A sum of squares for a multi-spin Ising model in a transverse field on an infinite three-leg ladder

Each site has a spin ½ with Pauli matrices X, Y, Z, and a string is a product of these. H is the sum of h over all shifts of the site numbers by multiples of 3. Enclose the ground-state energy per cell, e₀, for
  (a) h = 2Z₁Z₂Z₄Z₅ + 2Z₂Z₃Z₅Z₆ − 4X₁ − 3X₂ − 4X₃
  (b) h = Z₁Z₂Z₄Z₅ + 4Z₂Z₃Z₅Z₆ − 3X₁ − 5X₂ − 2X₃
  (c) h = −Z₁Z₂Z₄Z₅ − Z₂Z₃Z₅Z₆ − 2X₁ − 4X₂ − 2X₃

Bounds are rounded outwards (lower ones down, upper ones up). Unless stated otherwise, percentages come from the rounded numbers as printed.

(a) Giving each term its own lowest eigenvalue, e₀ ≥ −15. The aim is to write the energy as a constant plus squares A†A, whose means cannot be negative. H is unchanged by shifts. Average the ground state over them, and write ≃ between operators that then have equal means. In A†A, two strings with real coefficients leave a cross term only if they commute, and a relative factor i reverses that. Take
  A₁ = 12 + 4Z₂Z₃Z₅Z₆ − 10X₆ − iZ₂Z₃Y₅Z₆
    A₁†A₁ = 261 + 96Z₂Z₃Z₅Z₆ − 240X₆ − 8X₅ + 20Z₂Z₃Y₅Y₆ ≃ 261 + 96Z₂Z₃Z₅Z₆ − 240X₃ − 8X₂ + 20Z₂Z₃Y₅Y₆
  A₂ = 4X₄ − 4X₅ + iZ₂Z₃Y₅Z₆
    A₂†A₂ = 33 − 32X₄X₅ + 8Z₂Z₃Z₅Z₆ ≃ 33 − 32X₁X₂ + 8Z₂Z₃Z₅Z₆
  A₃ = 10 + 3Z₁Z₂Z₄Z₅ − 6X₄ − 4X₅ + iZ₂Z₃Z₅Y₆
    A₃†A₃ = 162 + 60Z₁Z₂Z₄Z₅ − 120X₄ − 80X₅ + 48X₄X₅ − 8Z₂Z₃Y₅Y₆ ≃ 162 + 60Z₁Z₂Z₄Z₅ − 120X₁ − 80X₂ + 48X₁X₂ − 8Z₂Z₃Y₅Y₆
Let W = A₁†A₁ + 3A₂†A₂ + 2A₃†A₃, and compare it with the energy term by term:
operator | coefficient in W | in 60h
Z₁Z₂Z₄Z₅ | 2·60 = 120 | 120
Z₂Z₃Z₅Z₆ | 96 + 3·8 = 120 | 120
X₁ | 2·(−120) = −240 | −240
X₂ | −8 + 2·(−80) = −168 | −180
X₃ | −240 | −240
Z₂Z₃Y₅Y₆ | 20 + 2·(−8) = 4 | 0
X₁X₂ | 3·(−32) + 2·48 = 0 | 0
1 | 261 + 3·33 + 2·162 = 684 | 0
So 60h ≃ W − 684 − 12X₂ − 4Z₂Z₃Y₅Y₆. As ⟨W⟩ ≥ 0 and no string's mean exceeds 1 in size, e₀ ≥ (−684 − 12 − 4)/60 = −35/3 ≥ −11.6667.

For an upper bound, take the state with X₁ = X₂ = X₃ = 1, repeated every three sites. Only products of the fixed strings have nonzero means, so ⟨Z₁Z₂Z₄Z₅⟩ = ⟨Z₂Z₃Z₅Z₆⟩ = 0. This gives ⟨h⟩ = −4 − 3 − 4 = −11.

Hence −11.6667 ≤ e₀ ≤ −11, a gap of 6.1% of the trial energy's depth below the spectrum's mean (at 0). A ring of 12 sites gives −11.297 (uncertified). Of the unrounded lower bound's slack in that ring, in shares rounded to add up, the squares in turn hold 32%, 7%, 43%, and the leftover terms 18%.

(b) Term by term, e₀ ≥ −15. Average as before. Take
  A₁ = 8 + 4Z₂Z₃Z₅Z₆ − 5X₅ − 2X₆
    A₁² = 109 + 64Z₂Z₃Z₅Z₆ − 80X₅ − 32X₆ + 20X₅X₆ ≃ 109 + 64Z₂Z₃Z₅Z₆ − 80X₂ − 32X₃ + 20X₂X₃
  A₂ = 3 + Z₁Z₂Z₄Z₅ − 3X₁
    A₂² = 19 + 6Z₁Z₂Z₄Z₅ − 18X₁
Let W = 3A₁² + 8A₂²:
operator | in W | in 48h
Z₁Z₂Z₄Z₅ | 8·6 = 48 | 48
Z₂Z₃Z₅Z₆ | 3·64 = 192 | 192
X₁ | 8·(−18) = −144 | −144
X₂ | 3·(−80) = −240 | −240
X₃ | 3·(−32) = −96 | −96
X₂X₃ | 3·20 = 60 | 0
1 | 3·109 + 8·19 = 479 | 0
So 48h ≃ W − 479 − 60X₂X₃. Thus e₀ ≥ (−479 − 60)/48 = −539/48 ≥ −11.2292.

For an upper bound, start from the state with X₁ = X₂ = X₃ = X₄ = X₅ = X₆ = 1, repeated every six sites. With c = cos θ and s = sin θ, U = exp(iθG/2) has U†PU = cP + i·sPG if P anticommutes with G. Apply U, with all its repeats, in turn for
  G = Z₂Z₃Z₅Y₆, c₁ = 24/25, s₁ = −7/25
  G = Z₅Y₆Z₈Z₉, c₂ = 24/25, s₂ = −7/25
Only products of the fixed strings have nonzero means in the starting state, so ⟨Z₁Z₂Z₄Z₅⟩ = ⟨Z₄Z₅Z₇Z₈⟩ = 0, ⟨Z₂Z₃Z₅Z₆⟩ = s₁c₂ = −168/625, ⟨X₁⟩ = ⟨X₄⟩ = 1, ⟨X₂⟩ = ⟨X₃⟩ = ⟨X₅⟩ = ⟨X₆⟩ = c₁c₂ = 576/625, ⟨Z₅Z₆Z₈Z₉⟩ = c₁s₂ = −168/625. The terms of h and of its shift by 3 give e₀ ≤ [4·(−168/625) − 3 − 5·(576/625) − 2·(576/625) + 4·(−168/625) − 3 − 5·(576/625) − 2·(576/625)]/2 = −10.5264.

Hence −11.2292 ≤ e₀ ≤ −10.5264, a gap of 6.7% of the trial energy's depth below the spectrum's mean (at 0). A ring of 12 sites gives −10.670. The squares hold 79%, 20%, and the leftover terms 1%.

(c) Term by term, e₀ ≥ −10. Average as before. Take
  A₁ = 6 − Z₁Z₂Z₄Z₅ − Z₂Z₃Z₅Z₆ − 2X₁ − 4X₂
    A₁² = 58 − 12Z₁Z₂Z₄Z₅ − 12Z₂Z₃Z₅Z₆ − 24X₁ − 48X₂ + 2Z₁Z₃Z₄Z₆ + 4X₁Z₂Z₃Z₅Z₆ + 16X₁X₂
  A₂ = Z₁Z₂Z₄Z₅ − 10Z₂Z₃Z₅Z₆ + 2X₁ + 10iZ₂Y₃Z₅Z₆
    A₂†A₂ = 205 − 20Z₁Z₃Z₄Z₆ − 40X₁Z₂Z₃Z₅Z₆ − 200X₃
Let W = 10A₁² + A₂†A₂:
operator | in W | in 120h
Z₁Z₂Z₄Z₅ | 10·(−12) = −120 | −120
Z₂Z₃Z₅Z₆ | 10·(−12) = −120 | −120
X₁ | 10·(−24) = −240 | −240
X₂ | 10·(−48) = −480 | −480
X₃ | −200 | −240
Z₁Z₃Z₄Z₆ | 10·2 − 20 = 0 | 0
X₁Z₂Z₃Z₅Z₆ | 10·4 − 40 = 0 | 0
X₁X₂ | 10·16 = 160 | 0
1 | 10·58 + 205 = 785 | 0
So 120h ≃ W − 785 − 40X₃ − 160X₁X₂. Thus e₀ ≥ (−785 − 40 − 160)/120 = −197/24 ≥ −8.2084.

For an upper bound, take the state with X₁ = X₂ = X₃ = 1, repeated every three sites. Then ⟨Z₁Z₂Z₄Z₅⟩ = ⟨Z₂Z₃Z₅Z₆⟩ = 0. This gives ⟨h⟩ = −2 − 4 − 2 = −8.

Hence −8.2084 ≤ e₀ ≤ −8, a gap of 2.6% of the trial energy's depth below the spectrum's mean (at 0). A ring of 12 sites gives −8.085. The squares hold 71%, 19%, and the leftover terms 10%.